Ground-state bootstrap of a Fermi–Pasta–Ulam–Tsingou chain with fixed ends

On the whole of ℝ², with ħ = 1, H = 0.5p_x² + 0.25p_y² + V and
  V = [x⁴ + (y − x)⁴ + y⁴].
Bound the ground energy E₀ on both sides.

Bounds, including derived ones, are rounded outwards (lower ones down, upper ones up). Widths and growth factors come from the printed numbers, and keep two significant digits.

Expanded, V = 2x⁴ − 4x³y + 6x²y² − 4xy³ + 2y⁴. The ground state is invariant under (x, y) → (−x, −y). The partial derivatives of V are
  V_x = 8x³ − 12x²y + 12xy² − 4y³
  V_y = −4x³ + 12x²y − 12xy² + 8y³
Stationarity, ⟨[H, O]⟩ = 0, gives
  O = xp_x: ⟨p_x²⟩ = 8⟨x⁴⟩ − 12⟨x³y⟩ + 12⟨x²y²⟩ − 4⟨xy³⟩
  O = yp_y: ⟨p_y²⟩ = −8⟨x³y⟩ + 24⟨x²y²⟩ − 24⟨xy³⟩ + 16⟨y⁴⟩
  O = 0.5xp_y − yp_x: −2⟨x⁴⟩ − 2⟨x³y⟩ + 6⟨x²y²⟩ − 8⟨xy³⟩ + 4⟨y⁴⟩ = 0
So E₀ = ⟨ε⟩, with ε = 6x⁴ − 12x³y + 18x²y² − 12xy³ + 6y⁴.

Every state has ⟨O†O⟩ ≥ 0, and the ground state also has ⟨O†[H, O]⟩ ≥ 0, as O cannot lower its energy. For O = ∂_x + W, with a polynomial W, these are ⟨P⟩ ≥ 0 and ⟨N⟩ ≥ 0, where
  P = xV_x + W² − W_x, N = ½V_xx − 2WV_x + 0.5W_x² + 0.25W_y², and likewise in the other variables, with their own ⟨p²⟩ from above as the first term of P.

From below:
  O = ∂_x + 1.8x − 0.6y: P₁ = 8x⁴ − 12x³y + 12x²y² − 4xy³ + 3.24x² − 2.16xy + 0.36y² − 1.8
  O = ∂_y − 0.6x + 2.5y: P₂ = −8x³y + 24x²y² − 24xy³ + 16y⁴ + 0.36x² − 3xy + 6.25y² − 2.5
  ε − 0.5P₁ − 0.25P₂ = 2x⁴ − 4x³y + 6x²y² − 4xy³ + 2y⁴ − 1.71x² + 1.83xy − 1.7425y² + 1.525
This equals 1.12 + vᵀGv, where the positive pivots of G's Gaussian elimination show that it is a sum of squares:
  v = (y², xy, x², 1), G = [2, −2, 1.9, −0.87125; −2, 2.2, −2, 0.915; 1.9, −2, 2, −0.855; −0.87125, 0.915, −0.855, 0.405], pivots ≈ 2.0, 0.20, 0.15, 0.016
Hence E₀ ≥ 1.12.

Give weight 1 to x and y and weight 2 to each momentum. Both conditions, for all O up to a total weight, and stationarity, for products of two such O, form a semidefinite program in the moments. Its least and greatest ⟨H⟩ bound E₀, and its duals are checked exactly. The width between the bounds is relative to the zero-point energy, E₀ − min V ≈ 1.46.

constraints | free moments | lower | upper | width | seconds
⟨V⟩ with position moments only | 8 | 0 | none | — | 0.02
weight 2, without ⟨O†[H, O]⟩ ≥ 0 | 7 | 1.16 | none | — | 0.01
weight 2 (8 operators) | 7 | 1.16 | 1.92 | 0.52 | 0.03
weight 3 (16 operators) | 15 | 1.4574 | 1.487 | 0.020 | 0.05
weight 4 (30 operators) | 24 | 1.4600673 | 1.46035 | 1.9×10⁻⁴ | 0.1
weight 5 (50 operators) | 39 | 1.46007523 | 1.46007568 | 3.1×10⁻⁷ | 0.7

Trial states give E₀ ≤ 1.59 (Hartree product) and E₀ ≤ 1.46007526 (44 oscillator states a variable). The bootstrap's upper bound passes the first at weight 3.

With constraints left out at weight 4, each bound's distance from the opposite end of the best interval, [1.46007523, 1.46007526], grows by the factor in brackets:

restriction | lower | upper
momenta appear in no product | 1.4516 (×1100) | 1.92 (×1700)
no product of two momenta | 1.459976 (×12) | 1.46041 (×1.2)
⟨O†O⟩ only without momenta | 1.27 (×24000) | 1.471 (×40)
⟨O†[H, O]⟩ ≥ 0 only to weight 3, stationarity kept | 1.4574 (×340) | 1.487 (×98)
no O of weight 4 acts on y | 1.45946 (×77) | 1.474 (×51)

The same constraints bound other means. The further columns are uncertified.

mean of | certified at weight 4 | a loose optimum at weight 2, without ⟨O†[H, O]⟩ ≥ 0 | Hartree product state
x² | [0.23826, 0.23843] | 0.2933 | 0.20
y² | [0.18407, 0.18422] | 0.21 | 0.15
xy | [0.06492, 0.06503] | 0.066 | 0 within 10⁻⁴
x⁴ | [0.15717, 0.15727] | 0.1324 | 0.11
p_x² | [1.18355, 1.18380] | 0.92 | 1.26

The loose optimum has ⟨x⁴⟩/⟨x²⟩² = 1.54, while the true ratio is in [2.764, 2.771]. O = 0.39x + y − 0.02x³ − 0.03x²y − 0.06xy² has zero mean, ⟨O[H, O]⟩ ≤ 0.3085 and ⟨O²⟩ ≥ 0.2569, so E₁ − E₀ ≤ 1.201 (diagonalization gives 1.197). The variance of y is at least 0.184, so the dipole sum rule makes its polarizability at least 8 × 0.184² ≥ 0.270.